A Delsarte–Yudin test of a cyclic code of length 17 and dimension 8 over GF(2) as a ground state of 1/(r² + 2) on S¹⁶

N = 256 classical particles lie on the unit sphere in ℝ¹⁷, and r is the chord between two. The energy E sums 1/(r² + 2) over all 32640 pairs, and E₀ is its minimum. The candidate is the sequences of length 17 over GF(2) that obey the linear recurrence with characteristic polynomial z⁸ + z⁵ + z⁴ + z³ + 1, with each symbol replaced by ±1 and the whole vector normalized.

Bounds are rounded outwards (lower ones down, upper ones up). Unlike other decimals, differences from a bound (also as percentages) use its printed value, and shares of the slack are rounded so that they add up.

Words that differ in w places have the inner product 1 − (2/17)w. The code is linear, and listing it gives each word's partners as 68 at w = 6, 85 at w = 8, 68 at w = 10, 34 at w = 12.

With t = x·y = 1 − r²/2, a pair has f(t) = 1/(4 − 2t). The zonal polynomials of S¹⁶ are P₁ = t, P₂ = (17t² − 1)/16, P₃ = (19t³ − 3t)/16, P₄ = (133t⁴ − 38t² + 1)/96, P₅ = (161t⁵ − 70t³ + 5t)/96, … Decimals are calculated from unrounded values, and then rounded.
t | partners n | f | P₂ | P₃ | P₄ | P₅
−7/17 | 34 | 17/82 | 2/17 | −28/4913 | −1409/83521 | 13643/1419857
−3/17 | 68 | 17/74 | −1/34 | 261/9826 | −142/250563 | −7768/1419857
1/17 | 85 | 17/66 | −1/17 | −53/4913 | 757/83521 | 4141/1419857
5/17 | 68 | 17/58 | 1/34 | −245/9826 | −1124/83521 | 650/1419857
So E/N = ½ Σ n f = 32.247688. The candidate's structure factors S_k = 1 + Σ n P_k are S₁ = 0, S₂ = 0, S₃ = 0, S₄ = 3584/14739, S₅ = 103040/83521, so it's a 3-design. Any configuration's S_k are sums of squares, and for h = Σ c_k P_k,
2E/N = 256c₀ − h(1) + Σ n (f − h) + Σ_(k≥1) c_k S_k.
A bound needs h ≤ f and c₁, c₂, … ≥ 0.

Interpolating f at its own −7/17, −7/17, −3/17, −3/17, 1/17, 1/17, 5/17, 5/17 gives Newton coefficients 17/82, 289/3362, 4913/124394, 83521/4602578, 0.0093482326, 0.0048157562, 0.0028230295, 0.0016548794, and h = 0.25383055 + 0.13024884 P₁ + 0.063381295 P₂ + 0.029452213 P₃ + 0.013042192 P₄ + 0.0054656888 P₅ + 0.0019503028 P₆ + 0.00061398422 P₇. It proves E₀/N ≥ 32.24131, and misses the candidate by (c₄S₄ + c₅S₅ + c₆S₆ + c₇S₇)/2 ≈ 0.0064.

In an ideal 4-design, the 255 partners would have Σt = −1, Σt² = 239/17, Σt³ = −1, Σt⁴ = 445/323. Radau quadrature puts them at −1 and the roots of 2109t² + 50t − 111, that is at −1, −0.2416, 0.2179, with weights 0.66, 121.34, 133. Let h touch f nearby. The divided differences of f at −1, −1/4, −1/4, 1/5, 1/5 are
order 0: 1/6, 2/9, 2/9, 5/18, 5/18
order 1: 2/27, 8/81, 10/81, 25/162
order 2: 8/243, 40/729, 50/729
order 3: 40/2187, 200/6561
order 4: 200/19683
Newton's products expand as
t + 1 = 1 + P₁
(t + 1)(t + 1/4) = 21/68 + (5/4) P₁ + (16/17) P₂
(t + 1)(t + 1/4)² = 41/272 + (219/304) P₁ + (24/17) P₂ + (16/19) P₃
(t + 1)(t + 1/4)²(t − 1/5) = 79/6460 + (59/380) P₁ + (307/595) P₂ + (104/95) P₃ + (96/133) P₄
So h = 0.25378896 + (97219/747954) P₁ + 0.062049023 P₂ + (9920/373977) P₃ + (6400/872613) P₄. The slack f − h = (200/19683)(t + 1)(t + 1/4)²(t − 1/5)²/(2 − t) is nonnegative on [−1, 1). Hence E₀/N ≥ (256c₀ − h(1))/2 ≈ (256 × 0.25378896 − 18883/39366)/2, and
32.24514 ≤ E₀/N ≤ 32.24769.

These bounds differ by 0.00255, which is 2.2% of the 0.116 saved over random positions. Of the slack, 16.3% comes from t = −7/17, 3.9% from t = −3/17, 17.6% from t = 1/17, 27.1% from t = 5/17 and 35.1% from S₄.

Lower degrees give 31.81 (degree 1, contacts at −0.004), 32.11 (degree 2, contacts at −1, 0.051) and 32.2424 (degree 3, contacts at −0.27, 0.203).